Temple's bound as a function of the coupling for a linear rotor in an axial field

(a) A linear rotor has H = L² + V with V = gP and P = −cos θ + 2 cos²θ, in units of its rotational constant. E₀ is its lowest energy with L_z = 1. Enclose E₀ by explicit functions of a small g ≥ 0.
(b) As in (a), with P = −2 cos θ + cos²θ.

Bounds are rounded outwards (lower ones down, upper ones up). Percentage gaps come from the rounded numbers as printed.

(a) Writing ψ = f(θ) sin θ e^(iϕ) turns H into −∇² + V on f, where ∇²f = f″ + 3f′ cot θ, with weight sin³θ, and V gains the constant 2. Put c = cos θ ∈ [−1, 1].

At g = 0, φ = 1 has energy 2 and the next level is 6. As
  P + 1/8 = 2c² − c + 1/8 = 2(c − 1/4)² ≥ 0
the next level stays at or above 6 − g/8. Averaging over the normalized measure, ⟨cⁿ⁺²⟩/⟨cⁿ⟩ = (n + 1)/(n + 5) and odd moments vanish, so ⟨c²⟩ = 1/5, ⟨c⁴⟩ = 3/35, ⟨c⁶⟩ = 1/21 and ⟨c⁸⟩ = 1/33. Then
  ⟨P⟩ = ⟨2c² − c⟩ = 2/5
  ⟨P²⟩ = ⟨4c⁴ − 4c³ + c²⟩ = 12/35 + 1/5 = 19/35
so for g < 160/21, Temple's inequality puts E₀ between η = 2 + 2g/5 and η − (67/175)g²/(4 − 21g/40).

The state f = (1 + gh)φ with h = −c²/5 + c/4 + 1/25 has ⟨h⟩ = 0 and cancels the first order, leaving (H − η)f = g²Rφ with R = (P − 2/5)h = −2c⁴/5 + 7c³/10 − 9c²/100 − 7c/50 − 2/125. Here
  ⟨h²⟩ = ⟨c⁴/25 − c³/10 + 93c²/2000 + c/50 + 1/625⟩ = 3/875 + 93/10000 + 1/625 = 1003/70000
  ⟨R⟩ = ⟨−2c⁴/5 + 7c³/10 − 9c²/100 − 7c/50 − 2/125⟩ = −6/175 − 9/500 − 2/125 = −239/3500
  ⟨hR⟩ = ⟨2c⁶/25 − 6c⁵/25 + 177c⁴/1000 + 67c³/2000 − 177c²/5000 − 6c/625 − 2/3125⟩ = 2/525 + 531/35000 − 177/25000 − 2/3125 = 739/65625
  ⟨R²⟩ = ⟨4c⁸/25 − 14c⁷/25 + 281c⁶/500 − 7c⁵/500 − 1751c⁴/10000 + 7c³/2500 + 281c²/12500 + 14c/3125 + 4/15625⟩ = 4/825 + 281/10500 − 5253/350000 + 281/62500 + 4/15625 = 58723/2750000
So the squared norm is N = 1 + 1003g²/70000, and the form of H − η is q = 739g³/65625 − 239g²/3500. With Δ = 4 − 21g/40, Temple's inequality reads (Δq − g⁴⟨R²⟩)/(ΔN − q) ≤ E₀ − η ≤ q/N while ΔN > q, that is
  (−239g²/875 + 169877g³/2100000 − 74981g⁴/2750000)/(4 − 21g/40 + 157g²/1250 − 157781g³/8400000) ≤ E₀ − η ≤ (739g³/65625 − 239g²/3500)/(1 + 1003g²/70000)
Both sides start with the second-order term −239g²/3500.

At three couplings, the last bounds on E₀ and their gap as a share of the second-order term are
g | lower | upper | numerical (uncertified) | size of that term | gap
2/3 | 2.23888 | 2.23983 | 2.23942 | 0.0303 | 3.1%
2 | 2.532 | 2.627 | 2.598 | 0.273 | 35%
4 | 1.31 | 3.30 | 2.97 | 1.09 | 183%

(b) At g = 0, φ = 1 has energy 2 and the next level is 6. As
  P + 1 = c² − 2c + 1 = (1 − c)² ≥ 0
the next level stays at or above 6 − g. Averaging over the normalized measure, ⟨cⁿ⁺²⟩/⟨cⁿ⟩ = (n + 1)/(n + 5) and odd moments vanish, so ⟨c²⟩ = 1/5, ⟨c⁴⟩ = 3/35, ⟨c⁶⟩ = 1/21 and ⟨c⁸⟩ = 1/33. Then
  ⟨P⟩ = ⟨c² − 2c⟩ = 1/5
  ⟨P²⟩ = ⟨c⁴ − 4c³ + 4c²⟩ = 3/35 + 4/5 = 31/35
so for g < 10/3, Temple's inequality puts E₀ between η = 2 + g/5 and η − (148/175)g²/(4 − 6g/5).

The state f = (1 + gh)φ with h = −c²/10 + c/2 + 1/50 has ⟨h⟩ = 0 and cancels the first order, leaving (H − η)f = g²Rφ with R = (P − 1/5)h = −c⁴/10 + 7c³/10 − 24c²/25 − 7c/50 − 1/250. Here
  ⟨h²⟩ = ⟨c⁴/100 − c³/10 + 123c²/500 + c/50 + 1/2500⟩ = 3/3500 + 123/2500 + 1/2500 = 883/17500
  ⟨R⟩ = ⟨−c⁴/10 + 7c³/10 − 24c²/25 − 7c/50 − 1/250⟩ = −3/350 − 24/125 − 1/250 = −179/875
  ⟨hR⟩ = ⟨c⁶/100 − 3c⁵/25 + 111c⁴/250 − 113c³/250 − 111c²/1250 − 3c/625 − 1/12500⟩ = 1/2100 + 333/8750 − 111/6250 − 1/12500 = 194/9375
  ⟨R²⟩ = ⟨c⁸/100 − 7c⁷/50 + 341c⁶/500 − 329c⁵/250 + 454c⁴/625 + 329c³/1250 + 341c²/12500 + 7c/6250 + 1/62500⟩ = 1/3300 + 341/10500 + 1362/21875 + 341/62500 + 1/62500 = 120931/1203125
So the squared norm is N = 1 + 883g²/17500, and the form of H − η is q = 194g³/9375 − 179g²/875. With Δ = 4 − 6g/5, Temple's inequality reads (Δq − g⁴⟨R²⟩)/(ΔN − q) ≤ E₀ − η ≤ q/N while ΔN > q, that is
  (−716g²/875 + 21542g³/65625 − 150807g⁴/1203125)/(4 − 6g/5 + 254g²/625 − 10663g³/131250) ≤ E₀ − η ≤ (194g³/9375 − 179g²/875)/(1 + 883g²/17500)
Both sides start with the second-order term −179g²/875.

At three couplings, the last bounds on E₀ and their gap as a share of the second-order term are
g | lower | upper | numerical (uncertified) | size of that term | gap
1/3 | 2.044616 | 2.044826 | 2.044744 | 0.0227 | 0.93%
1 | 2.0030 | 2.0250 | 2.0184 | 0.205 | 11%
2 | 1.37 | 1.86 | 1.77 | 0.818 | 60%